Lower bounds from smaller clusters, for charges (+2, −2, +3, −3) of masses (5, 1.5, 1, 1)

Four point charges move in continuous three-dimensional space, with H = Σ pᵢ²/2mᵢ + Σᵢ<ⱼ qᵢqⱼ/rᵢⱼ and ħ = 1. Particles 1 to 4 have charges +2, −2, +3, −3 and masses 5, 1.5, 1, 1. E is the bottom of the spectrum, at zero total momentum. Labels such as 12 name groups of particles. Bound E by splitting H.

Bounds are rounded outwards (lower ones down, upper ones up), with each ν in the sums over pairs rounded down. Gaps, and percentages of them, come from the printed numbers.

If H is split into pieces, E is at least the sum of their ground energies. An attraction −g/r with kinetic energy νk²/2, where the momentum k is conjugate to the separation, has the ground energy −g²/(2ν). An isolated pair has ν = 1/mᵢ + 1/mⱼ:
attracting pairs | g | ν | energy alone
12 | 4 | 13/15 | −9.231
14 | 6 | 1.2 | −15
23 | 6 | 5/3 | −10.8
34 | 9 | 2 | −20.25

Drop the repulsions (13, 24) and divide each particle's kinetic energy equally among its attractions. Rounded down, the pairs get ν₁₂ = 13/30; ν₁₄ = 0.6; ν₂₃ = 5/6; ν₃₄ = 1, so E ≥ −½[16/(13/30) + 36/0.6 + 36/(5/6) + 81/1] ≥ −110.562. Better, particle 1 gives 0.47 to 12 and 0.53 to 14; 2 gives 0.55 to 12 and 0.45 to 23; 3 gives 0.39 to 23 and 0.61 to 34; 4 gives 0.58 to 14 and 0.42 to 34. Then ν₁₂ = 0.4606; ν₁₄ = 0.686; ν₂₃ = 0.69; ν₃₄ = 1.03, and E ≥ −½[16/0.4606 + 36/0.686 + 36/0.69 + 81/1.03] ≥ −109.016.

At zero total momentum p₁ can be eliminated, and any combination Σcₙpₙ with cⱼ − cᵢ = 1 (and c₁ = 0) is conjugate to the separation of i and j. A semidefinite program picks
k₁₂ = p₂ + 0.403p₃ + 0.233p₄, ν₁₂ = 0.599
k₁₄ = 0.238p₂ + 0.466p₃ + p₄, ν₁₄ = 0.89
k₂₃ = −0.42p₂ + 0.58p₃ + 0.157p₄, ν₂₃ = 1.073
k₃₄ = −0.131p₂ − 0.597p₃ + 0.403p₄, ν₃₄ = 1.535
To three decimals, Σνk² is 0.865p₂² + 1.199p₃² + 1.198p₄² + 0.398p₂·p₃ + 0.399p₂·p₄ + 0.399p₃·p₄, and twice the kinetic energy is 0.867p₂² + 1.2p₃² + 1.2p₄² + 0.4p₂·p₃ + 0.4p₂·p₄ + 0.4p₃·p₄. Unrounded, the latter minus the former is positive semidefinite. So E ≥ −½[16/0.599 + 36/0.89 + 36/1.073 + 81/1.535] ≥ −76.741.

A triple can also keep part of a repulsion. Each takes a positive part of the kinetic form, which fixes its three ν (rounded here, with their shares of the isolated values; the rest of each is spent in triples that lack that pair). Its energy is at least inf (hφ)/φ for its Hamiltonian h and any φ > 0 (Barta). Here log φ is a polynomial of 255 terms in compactified distances, and Bernstein expansions verify the infimum. With optimized shares:
124: potential −2.24/r₁₂ − 1.98/r₁₄ + 2.22/r₂₄, with ν₁₂ = 0.4076 (47%), ν₁₄ = 0.3446 (29%), ν₂₄ = 0.1311 (7.9%). Its pair 12 alone would have −6.155, and the triple is above −6.2325.
123: potential −1.76/r₁₂ − 1.98/r₂₃ + 1.56/r₁₃, with ν₁₂ = 0.4110 (47%), ν₂₃ = 0.5409 (32%), ν₁₃ = 0.0418 (3.5%). Its pair 12 alone would have −3.768, and the triple is above −4.8139.
234: potential −4.02/r₂₃ − 3.69/r₃₄ + 3.78/r₂₄, with ν₂₃ = 0.9979 (60%), ν₃₄ = 0.8294 (41%), ν₂₄ = 0.0956 (5.7%). Its pair 34 alone would have −8.208, and the triple is above −9.3511.
134: potential −4.02/r₁₄ − 5.31/r₃₄ + 4.44/r₁₃, with ν₁₄ = 0.8203 (68%), ν₃₄ = 1.1414 (57%), ν₁₃ = 0.1338 (11%). Its pair 34 alone would have −12.35, and the triple is above −12.8860.
So E ≥ −6.2325 − 4.8139 − 9.3511 − 12.8860 ≥ −33.284.

From above, 200 correlated Gaussians give E ≤ −29.911, in ball arithmetic. Relative to that energy:
pieces | E ≥ | gap | seconds
pairs, equal shares | −110.562 | 270% | –
pairs, tuned shares | −109.016 | 264% | –
pairs, mixed momenta | −76.741 | 157% | 0.03
triples | −33.284 | 11% | 69
Thus −33.284 ≤ E ≤ −29.911, from the row for triples. Triples close 93% of the gap that pairs leave.

The rest is uncertified. The triples' own trial energies add up to −33.130, so up to about 4.6% of their gap comes from bounding them, and the rest from the splitting. With the repulsions dropped, the best triples would give about −74.3. In the Gaussian state the repulsion is 11.9 (13) and 11.3 (24), or 50% of the pairs' gap of 46.830. Each triple's mean in that state exceeds its bound. The last column is the loss, relative to |E|, of the best splitting without that triple and its copies.
triple | mean | excess, over all copies | loss without it
124 | −5.5342 | 0.6983 | 5.1%
123 | −4.2146 | 0.5993 | 3.8%
234 | −8.1982 | 1.1529 | 25%
134 | −11.9644 | 0.9216 | 37%

The relaxations' optimal ⟨1/r⟩, beside the Gaussian state's:
pairs | coupling | pairs' optimum | triples' optimum | Gaussians
12 | −4 | 6.68 | 4.0 | 3.87
13 | +6 | dropped | 2.1 | 1.99
14 | −6 | 6.74 | 3.8 | 2.94
23 | −6 | 5.59 | 3.0 | 2.34
24 | +6 | dropped | 1.8 | 1.88
34 | −9 | 5.86 | 3.7 | 3.99